Sturmian bounds for H₁₇¹⁶⁺ as a capped octagonal prism

Nuclei 1–8 (charge 1) are at height z = 0.24, 0.78 from the z axis, at azimuths 0°, 45°, …, 315°; nuclei 9–16 (charge 1) are at height z = −0.24, 0.78 from the z axis, at azimuths 0°, 45°, …, 315°; nucleus 17 (charge 1) is at (0,0,0.96). They are held fixed. An electron in ℝ³, at distances r₁, …, r₁₇ from them, has H = −½Δ − 1/r₁ − … − 1/r₁₇ in atomic units. We enclose its ground energy E.

Certified bounds are rounded outwards (lower ones down, upper ones up), and the ratios Mv/v up for E's lower bound and down for its upper one. Gaps and percentages of −E come from the printed bounds.

The point group C₈v makes the sites within {1–8} and {9–16} equivalent. The table gives the distances Rᵢⱼ, the potential of the other charges Zⱼ, and ⟨H⟩ (rounded up) in each nucleus's own 1s orbital. Distances, overlaps and matrices are shown rounded, but used unrounded.
site | to 1–8 | to 9–16 | to 17 | Σ Zⱼ/Rᵢⱼ | 1s energy
1 | 0.597 (×2), 1.10 (×2), 1.44 (×2), 1.56 | 0.48, 0.766 (×2), 1.20 (×2), 1.52 (×2), 1.63 | 1.06 | 16.4 | −11.6
9 | 0.48, 0.766 (×2), 1.20 (×2), 1.52 (×2), 1.63 | 0.597 (×2), 1.10 (×2), 1.44 (×2), 1.56 | 1.43 | 16.2 | −11.5
17 | 1.06 (×8) | 1.43 (×8) | – | 13.1 | −10.9
Site 1 gives E ≤ −11.6, and merging all 17 units of charge gives E ≥ −144.5.

In the inner product of −½Δ + k²/2, k/rᵢ = Σₙ Pᵢₙ/n, where Pᵢₙ projects on the n² Sturmians of shell n about site i (hydrogen orbitals, all with exponent k). So H ≥ −k²/2 exactly when K = Σ ZᵢPᵢₙ/n is at most k (Birman–Schwinger). Past shell N, replacing 1/n by 1/(N+1) raises K and gives a lower bound on E, while replacing it by 0 gives an upper bound. As Σₙ Pᵢₙ = 1, either leaves a finite matrix.

For N = 1, K ≤ 8.5 + ½Σ ZᵢPᵢ₁, and that sum's nonzero eigenvalues are those of Mᵢⱼ = S(Rᵢⱼ)Zⱼ, with the overlap S(R) = (1+kR)e^(−kR). For a positive v, the top one lies between the least and greatest (Mv)ᵢ/vᵢ (Collatz–Wielandt). At k = 9.2, S(0.48) = 0.065, S(0.597) = 0.027, S(0.766) = 0.0070, S(1.06) = 0.00062 and the rest are under 0.0005. Here are M, with its columns summed over equivalent sites, and a v:
M | 1–8 | 9–16 | 17 | v | Mv/v
1 | 1.054 | 0.080 | 0.001 | 1 | 1.135
9 | 0.080 | 1.054 | <0.001 | 1 | 1.135
17 | 0.005 | <0.001 | 1 | 1 | 1.006
So K ≤ 8.5 + 1.135/2 ≤ 9.2, and E ≥ −42.32.
For the upper bound, K ≥ Σ ZᵢPᵢ₁. At k = 3.4, S(0.48) = 0.515, S(0.597) = 0.398, S(0.766) = 0.267, S(1.06) = 0.125, S(1.10) = 0.112, S(1.20) = 0.085, S(1.43) = 0.045, S(1.44) = 0.044, S(1.52) = 0.035, S(1.56) = 0.031 and S(1.63) = 0.025. Here are M, with its columns summed over equivalent sites, and a v:
M | 1–8 | 9–16 | 17 | v | Mv/v
1 | 2.139 | 1.314 | 0.125 | 2 | 3.514
9 | 1.314 | 2.139 | 0.045 | 2 | 3.475
17 | 0.998 | 0.361 | 1 | 1 | 3.719
So K reaches 3.475 ≥ 3.4, and E ≤ −5.78.

More shells, with k tuned, give these bounds in interval arithmetic. Only functions invariant under C₈v are needed, as the ground state is positive.
N | functions | tail 17/(N+1) | lower | upper | gap/(−E) | time
1 | 3 | 17/2 | −41.2 | −5.9 | 197% | 70 ms
2 | 11 | 17/3 | −23.3 | −10.1 | 74% | 60 ms
3 | 26 | 17/4 | −19.1 | −13.7 | 30% | 50 ms
4 | 50 | 17/5 | −18.2 | −16.3 | 11% | 50 ms
6 | 133 | 17/7 | −17.91 | −17.78 | 0.73% | 0.1 s
8 | 276 | 17/9 | −17.892 | −17.863 | 0.16% | 0.2 s
12 | 816 | 17/13 | −17.8857 | −17.8794 | 0.035% | 1.2 s
16 | 1804 | 1 | −17.8844 | −17.8813 | 0.017% | 6.3 s
From N = 8 to 16 the gap falls like N^−3.2. The upper bound passes site 1's −11.6 by N = 3. An uncertified Ritz calculation in 546 Gaussians gives −17.8789, a weaker upper bound.

A cut only misprices the weight beyond it. Here, uncertified, are the N = 16 trial state's weights ⟨Pᵢₙ⟩ in percent, the Gaussians' ⟨1/rᵢ⟩ = −∂E/∂Zᵢ, and the same derivative of the N = 2 lower bound.
site | n=1 | 2 | 3 | 4 | 5 | 6 | n>6 | ⟨1/rᵢ⟩ | at N=2
1 | 6.8 | 20.0 | 28.1 | 24.1 | 14.2 | 5.0 | 1.8 | 1.23 | 2.23
9 | 6.0 | 18.8 | 27.9 | 25.0 | 15.2 | 5.3 | 1.8 | 1.19 | 2.22
17 | 1.4 | 8.7 | 26.4 | 37.4 | 21.3 | 3.3 | 1.5 | 0.984 | 1.85
So ⟨−½Δ⟩ ≈ −17.88 + 8×1.23 + 8×1.19 + 0.984 ≈ 2.5. Cutting only some sites from 12 shells to 2 drops the lower bound from −17.89 to −19.71 for {9–16} (10% of −E), −19.62 for {1–8} (9.7%) and −18.14 for {17} (1.4%).

Taking one nucleus away, with the others fixed, releases its repulsion less the rise in E:
removed | N | new E | repulsion lost | net energy released
1 | 6 | [−16.81, −16.68] | [16.4200, 16.4201] | [15.21, 15.35]
9 | 6 | [−16.83, −16.71] | [16.1766, 16.1767] | [15.00, 15.13]
17 | 16 | [−16.9279, −16.9247] | [13.1260, 13.1261] | [12.1663, 12.1727]
Losing nucleus 1 provably releases most among these.